A wire network of seven cells at flux 1/4 per square

1 1 2 ·
1 1 3 ·
4 1 3 ·
5 5 6 7

Equal digits mark the unit squares of one cell, and thin wires follow the cells' outlines. With f = 1/4 flux quanta per square, bound the lowest eigenvalue λ of (−i d/ds − a)², where a is the vector potential along a wire and junctions are Kirchhoff. In a superconductor, λ sets the Little–Parks shift of Tc.

Bounds are rounded outwards (lower ones down, upper ones up). Percentages come from the printed bounds.

From the picture's lower left corner, the junctions are at A(2, 4), B(2, 3), C(3, 3), D(0, 2), E(0, 1), F(1, 1), G(2, 1), H(3, 1), I(2, 0), J(3, 0). A ring of length P whose flux is δ from an integer costs at least (2πδ/P)². Share out each wire's kinetic energy among rings:

cells enclosed | wires | P | flux | level | share | share×level ≥
2 | AB AC BC | 4 | 1/4 | π²/64 | 3/10 | 0.0462
3 | BC BG CH GH | 6 | 1/2 | π²/36 | 1/5 | 0.0548
4 | DE DF EF | 4 | 1/4 | π²/64 | 3/10 | 0.0462
5 | EF EI FG GI | 6 | 1/2 | π²/36 | 1/5 | 0.0548
6 | GH GI HJ IJ | 4 | 1/4 | π²/64 | 1/5 | 0.0308
7 | HJ HJ′ | 4 | 1/4 | π²/64 | 3/10 | 0.0462
1, 2 | AC AD BC BG DF FG | 12 | 3/2 | π²/144 | 3/10 | 0.0205
1, 4 | AB AD BG DE EF FG | 10 | 3/2 | π²/100 | 2/5 | 0.0394
2, 3 | AB AC BG CH GH | 8 | 3/4 | π²/256 | 1/10 | 0.0038
4, 5 | DE DF EI FG GI | 8 | 3/4 | π²/256 | 1/10 | 0.0038
6, 7 | GH GI HJ′ IJ | 6 | 1/2 | π²/36 | 1/5 | 0.0548
1, 2, 3, 5 | AC AD CH DF EF EI GH GI | 16 | 5/2 | π²/256 | 1/10 | 0.0038
1, 3, 4, 5 | AB AD BC CH DE EI GH GI | 14 | 5/2 | π²/196 | 1/5 | 0.0100

No wire's shares may exceed 1 in all, and each wire collects share×level from every ring through it. The phase θ is for later.

wire | cells beside it | ℓ | θ = 2πf∫x dy | share used | cost per probability
AB | 1, 2 | 1 | −π | 1 | 0.0462 + 0.0394 + 0.0038 + 0.0100 = 0.0994
AC | 2 | 2 | −3π/2 | 4/5 | 0.0462 + 0.0205 + 0.0038 + 0.0038 = 0.0743
AD | 1 | 4 | 0 | 1 | 0.0205 + 0.0394 + 0.0038 + 0.0100 = 0.0737
BC | 2, 3 | 1 | 0 | 1 | 0.0462 + 0.0548 + 0.0205 + 0.0100 = 0.1315
BG | 1, 3 | 2 | −2π | 1 | 0.0548 + 0.0205 + 0.0394 + 0.0038 = 0.1185
CH | 3 | 2 | −3π | 3/5 | 0.0548 + 0.0038 + 0.0038 + 0.0100 = 0.0724
DE | 4 | 1 | 0 | 1 | 0.0462 + 0.0394 + 0.0038 + 0.0100 = 0.0994
DF | 1, 4 | 2 | −π/2 | 4/5 | 0.0462 + 0.0205 + 0.0038 + 0.0038 = 0.0743
EF | 4, 5 | 1 | 0 | 1 | 0.0462 + 0.0548 + 0.0394 + 0.0038 = 0.1442
EI | 5 | 3 | 0 | 3/5 | 0.0548 + 0.0038 + 0.0038 + 0.0100 = 0.0724
FG | 1, 5 | 1 | 0 | 1 | 0.0548 + 0.0205 + 0.0394 + 0.0038 = 0.1185
GH | 3, 6 | 1 | 0 | 1 | 0.0548 + 0.0308 + 0.0038 + 0.0548 + 0.0038 + 0.0100 = 0.1580
GI | 5, 6 | 1 | −π | 1 | 0.0548 + 0.0308 + 0.0038 + 0.0548 + 0.0038 + 0.0100 = 0.1580
HJ | 6, 7 | 1 | −3π/2 | 1/2 | 0.0308 + 0.0462 = 0.0770
HJ′ | 7 | 3 | −2π | 1/2 | 0.0462 + 0.0548 = 0.1010
IJ | 6 | 1 | 0 | 2/5 | 0.0308 + 0.0548 = 0.0856

The cheapest wire bounds the whole, so λ ≥ 0.0724, set by CH and EI. From above, London's trial state has constant modulus. If its phase winds (1, 0, 1, 0, 1, 0, 0) times around the cells, its loop currents 2πj obey Kirchhoff's equations, with lengths as resistances and winding − flux as the source:

10j₁ − j₂ − 2j₃ − 2j₄ − j₅ = 1 − 5/4
−j₁ + 4j₂ − j₃ = −1/4
−2j₁ − j₂ + 6j₃ − j₆ = 1 − 1/2
−2j₁ + 4j₄ − j₅ = −1/4
−j₁ − j₄ + 6j₅ − j₆ = 1 − 1/2
−j₃ − j₅ + 4j₆ − j₇ = −1/4
−j₆ + 4j₇ = −1/4

Thus j ≈ (−0.024874, −0.054386, 0.057329, −0.059794, 0.060573, −0.051893, −0.075473), and Σj×(right side) ≈ 0.12556. Times 4π², over the total length 27, this gives λ ≤ 0.1836. The windings (2, 0, 0, 0, 1, 0, 0) give the next-lowest value, 0.2764.

Solving on each wire gives an exact count. The levels below k² number Σ⌊kℓ/π⌋ plus the negative pivots of the Hermitian matrix with diagonal Σ cot kℓ and off-diagonals −Σexp(iθ)/sin kℓ.

Here every kℓ is below π, so only the pivots count.

k | pivots, A to J | count
0.3813 | 3.59, 4.02, 1.92, 2.84, 2.90, 2.17, 5.34, 3.73, 3.28, 0.00014 | 0
0.3814 | 3.59, 4.02, 1.91, 2.84, 2.90, 2.16, 5.33, 3.72, 3.27, −0.015 | 1

The count gives 0.145389 ≤ λ ≤ 0.145466. The rings reach 50% of that upper bound, and London's exceeds it by 26%.

The three methods at this and other fields:

flux f | rings' bound, best shares | λ | London's bound | windings
1/16 | 0.0218 | 0.0535 to 0.0536 | 0.0663 | (0, 0, 0, 0, 0, 0, 0)
1/8 | 0.0499 | 0.0790 to 0.0791 | 0.0856 | (1, 0, 0, 0, 0, 0, 0)
3/16 | 0.0685 | 0.124 to 0.125 | 0.188 | (1, 0, 1, 0, 0, 0, 0)
1/4 | 0.0742 | 0.145389 to 0.145466 | 0.184 | (1, 0, 1, 0, 1, 0, 0)
3/8 | 0.0450 | 0.171 to 0.172 | 0.244 | (2, 0, 1, 0, 1, 0, 0)
1/2 | 0.0798 | 0.211 to 0.212 | 0.332 | (2, 1, 1, 1, 1, 0, 1)